Weighted clusters for the spin-1/2 Heisenberg model in a field on the tetragonal lattice, J = (1, 0.8), h = 4

Spins 1/2 sit on the infinite tetragonal lattice (square layers in a simple stack). Its 3D cell has one site (A), and A(1,0,0) is A shifted by (1,0,0) cells. Each cell's three bonds form two symmetry classes:
class 1, J₁ = 1: A–A(1,0,0), A–A(0,1,0) (in a layer, making sheets)
class 2, J₂ = 0.8: A–A(0,0,1) (between layers, making chains)
H = Σ J Sᵢ·Sⱼ − h Σ Sᶻᵢ counts each bond once, with h = 4 and ħ = 1. Bound the ground-state energy per site, e.

Bounds are rounded outwards (lower ones down, upper ones up), and a tiny safety margin can shift even round values. Unless stated otherwise, gaps and percentages come from the printed numbers.

Let c₁, c₂ be the means of ⟨S·S⟩ over each class and m that of ⟨Sᶻ⟩ over the sites. Then e = 2c₁ + 0.8 c₂ − 4m. Let each bond take the field (5/7)|J| from each end. One bond splits by its total Sᶻ, with levels −0.75, 0.25, −13/28, 27/28 in class 1; −0.6, 0.2, −13/35, 27/35 in class 2. Term by term, e ≥ −2 × 0.75 − 0.6 = −2.1000.

Any state bounds e from above. These repeat a unit along the given cell vectors, perhaps with commuting or disjoint gates on top, so that interval arithmetic can evaluate them on the infinite lattice.
optimized unit | repeated by | e ≤
two unentangled spins | (1,1,0) (1,0,1) (0,1,1) | −1.4142
two spins with 6 commuting gates exp(−iθSᶻSᶻ), one a bond, in local axes | (1,1,0) (1,0,1) (0,1,1) | −1.4449
one 16-site cluster | (2,2,0) (2,−1,1) (1,−1,−2) | −1.4332
one 16-site cluster joined by four 4-site gates | (2,−1,−1) (1,2,1) (0,2,−2) | −1.4435

For Anderson's cluster bound, spread one cell's total couplings, 2 for c₁, 0.8 for c₂ and −4 for m, over the matching terms in a cluster, to make an operator W. Averaged over its symmetry copies, ⟨W⟩ = e in the ground state, so e ≥ λ for its lowest eigenvalue λ. The weights can be tuned, and other terms added with weights that cancel over equivalent places, since neither changes that average. These are six of 43 clusters tried with tuned weights, each the best trade-off of bound and simplicity in its size range, except V, picked as a weaker contrast:
I, a square with one of its 16 neighbours: A, A(1,0,0), A(1,0,1), A(0,0,1), A(−1,0,0)
II, A with its six neighbours: A, A(0,0,1), A(0,0,−1), A(1,0,0), A(−1,0,0), A(0,1,0), A(0,−1,0)
III, A with its six neighbours and two further sites: A, A(−1,0,0), A(0,0,1), A(0,0,−1), A(1,0,0), A(0,1,0), A(0,−1,0), A(−1,1,0), A(−1,−1,0)
IV, a class-2 bond with its ten neighbours: A, A(0,0,1), A(0,0,−1), A(0,0,2), A(1,0,0), A(−1,0,0), A(0,1,0), A(0,−1,0), A(1,0,1), A(−1,0,1), A(0,1,1), A(0,−1,1)
V, a class-1 square with eight of its 16 neighbours: A, A(1,0,0), A(1,1,0), A(0,1,0), A(0,0,1), A(0,0,−1), A(1,0,1), A(1,0,−1), A(0,1,1), A(0,1,−1), A(1,1,1), A(1,1,−1)
VI, a class-2 bond with its ten neighbours and two further sites: A, A(0,0,1), A(−1,0,0), A(−1,0,1), A(1,0,0), A(1,0,1), A(0,1,0), A(0,−1,0), A(0,1,1), A(0,−1,1), A(0,0,−1), A(0,0,2), A(−1,1,0), A(−1,−1,0)

The table has certified lower bounds on e, with the number of free weights in brackets. The gap is from a row's best bound to the best trial state's energy, relative to that energy's magnitude, 1.4449.
cluster | sites | bonds by class | equal weights | tuned weights | added pair terms | added three-site terms | gap | seconds
I | 5 | 3+2 | −1.7597 | −1.6211 (7) | −1.6201 (17) | −1.6201 (39) | 12% | 0.2
II | 7 | 4+2 | −2.3647 | −1.5360 (2) | none free | none free | 6.3% | 1
III | 9 | 8+2 | −1.9286 | −1.5254 (9) | −1.5156 (31) | −1.5154 (117) | 4.9% | 3
IV | 12 | 8+7 | −2.0319 | −1.5078 (4) | −1.5033 (10) | −1.4999 (30) | 3.8% | 4
V | 12 | 12+8 | −1.5425 | −1.5303 (2) | −1.5287 (6) | −1.5280 (24) | 5.8% | 5
VI | 14 | 12+7 | −1.7945 | −1.4995 (22) | not run | not run | 3.8% | 15
On VI, tuned weights close 84% of the gap from −1.7945. The 9 sites of III beat the 12 of V by 0.0126.

Number the sites of IV from 1 to 12. Each row's terms share its weight evenly.
for | terms | equal weight | mean in a ground state of that W | tuned weight
c₁ | 1–5, 1–6, 1–7, 1–8, 2–9, 2–10, 2–11, 2–12 | 2 | −0.366 | 2
c₂ | 1–2 | 4/35 | 0.007 | 0.44
c₂ | 1–3, 2–4 | 8/35 | −0.211 | 0.22
c₂ | 5–9, 6–10, 7–11, 8–12 | 16/35 | 0.177 | 0.14
m | 1, 2 | −2/3 | −0.269 | −2.4
m | 3, 4 | −2/3 | 0.493 | −0.11
m | 5, 6, 7, 8, 9, 10, 11, 12 | −8/3 | 0.444 | −1.49
Equal weights let m be −0.269 on site 1 but 0.493 on the equivalent site 3. Tuning gives these two terms the weights −1.2 and −0.055, and both means become 0.306 in a mixture of the tuned W's lowest states. For total Sᶻ = 2, 3, 4, 5, 6, W's lowest levels are −1.4883, −1.5075, −1.5079, −1.4564, −1.3000, and no other sector goes below the least of them. With these rounded weights, interval Cholesky factorization proves W ≥ −1.5080, so e ≥ −1.5080. The table's −1.5078 comes from a separate certificate, with the weights tuned to seven decimals.

That optimum still tells apart operators that the lattice makes equivalent. Added terms equalize the sets (a), (b) and (c) in turn, each the best of up to four tried, using four of the six further free weights.
set | added terms | mean just before its turn | weight
(a) | Sᶻ₁Sᶻ₉, Sᶻ₁Sᶻ₁₁, Sᶻ₂Sᶻ₅, Sᶻ₂Sᶻ₇, Sᶻ₂Sᶻ₆, Sᶻ₂Sᶻ₈, Sᶻ₁Sᶻ₁₀, Sᶻ₁Sᶻ₁₂ | 0.091 | 0.31
(a) | Sᶻ₃Sᶻ₅, Sᶻ₃Sᶻ₇, Sᶻ₄Sᶻ₉, Sᶻ₄Sᶻ₁₁, Sᶻ₃Sᶻ₆, Sᶻ₃Sᶻ₈, Sᶻ₄Sᶻ₁₀, Sᶻ₄Sᶻ₁₂ | 0.081 | −0.31
(b) | Sᶻ₁Sᶻ₂ | 0.075 | 0.05
(b) | Sᶻ₂Sᶻ₄, Sᶻ₁Sᶻ₃ | 0.076 | −0.48
(b) | Sᶻ₅Sᶻ₉, Sᶻ₆Sᶻ₁₀, Sᶻ₇Sᶻ₁₁, Sᶻ₈Sᶻ₁₂ | 0.080 | 0.43
(c) | SˣSˣ + SʸSʸ on 1–9, 1–10, 1–11, 1–12, 2–5, 2–6, 2–7, 2–8 | 0.135 | −0.27
(c) | SˣSˣ + SʸSʸ on 3–5, 3–6, 3–7, 3–8, 4–9, 4–10, 4–11, 4–12 | 0.142 | 0.27
The seven earlier weights are now 2, 0.35, 0.56, −0.11, −2.55, 0.02, −1.47. With this rounding, W ≥ −1.5034, so e ≥ −1.5034, a gain of 0.0046. With unrounded weights, the three steps bring 58%, 20% and 22% of the gain. The table's −1.5033 comes from a separate certificate, with all ten free weights tuned to seven decimals.

The best lower bound is the table's entry for VI with tuned weights, whose certificate isn't printed. So −1.4995 ≤ e ≤ −1.4449, which is 0.0307 to 0.0853 below the unentangled state's −1.4142. Diagonalizing 16 sites with periods (2,−1,−1) (1,2,1) (0,2,−2) gives an uncertified −1.4798.
uncertified mean | optimum of cluster VI | best trial state | difference × coefficient in e
c₁ | −0.1317 | −0.0520 | 0.1594
c₂ | −0.1113 | −0.0468 | 0.0516
m | 0.2868 | 0.3259 | −0.1564
The last column adds up to 0.0546, which is cluster VI's gap.

Retuning cluster IV, without added terms, at other values of h gives these bounds, beside its uncertified means:
h | e ≥ | c₁ | c₂ | m
1 | −0.9647 | −0.33 | −0.29 | 0.07
2 | −1.0678 | −0.29 | −0.24 | 0.15
3 | −1.2481 | −0.22 | −0.17 | 0.22
5 | −1.8501 | 0.07 | 0.08 | 0.41
6 | −2.3001 | 0.25 | 0.25 | 0.50
8 | −3.3001 | 0.25 | 0.25 | 0.50
Used as a trial state at another h, the original ground state has energy e + (−m)(h − 4), which can't be below that row's bound. Since e ≤ −1.4449, h = 5 gives m ≤ (−1.8501 + 1.4449)/(−1) ≤ 0.406 and h = 3 gives m ≥ (−1.2481 + 1.4449)/1 ≥ 0.196.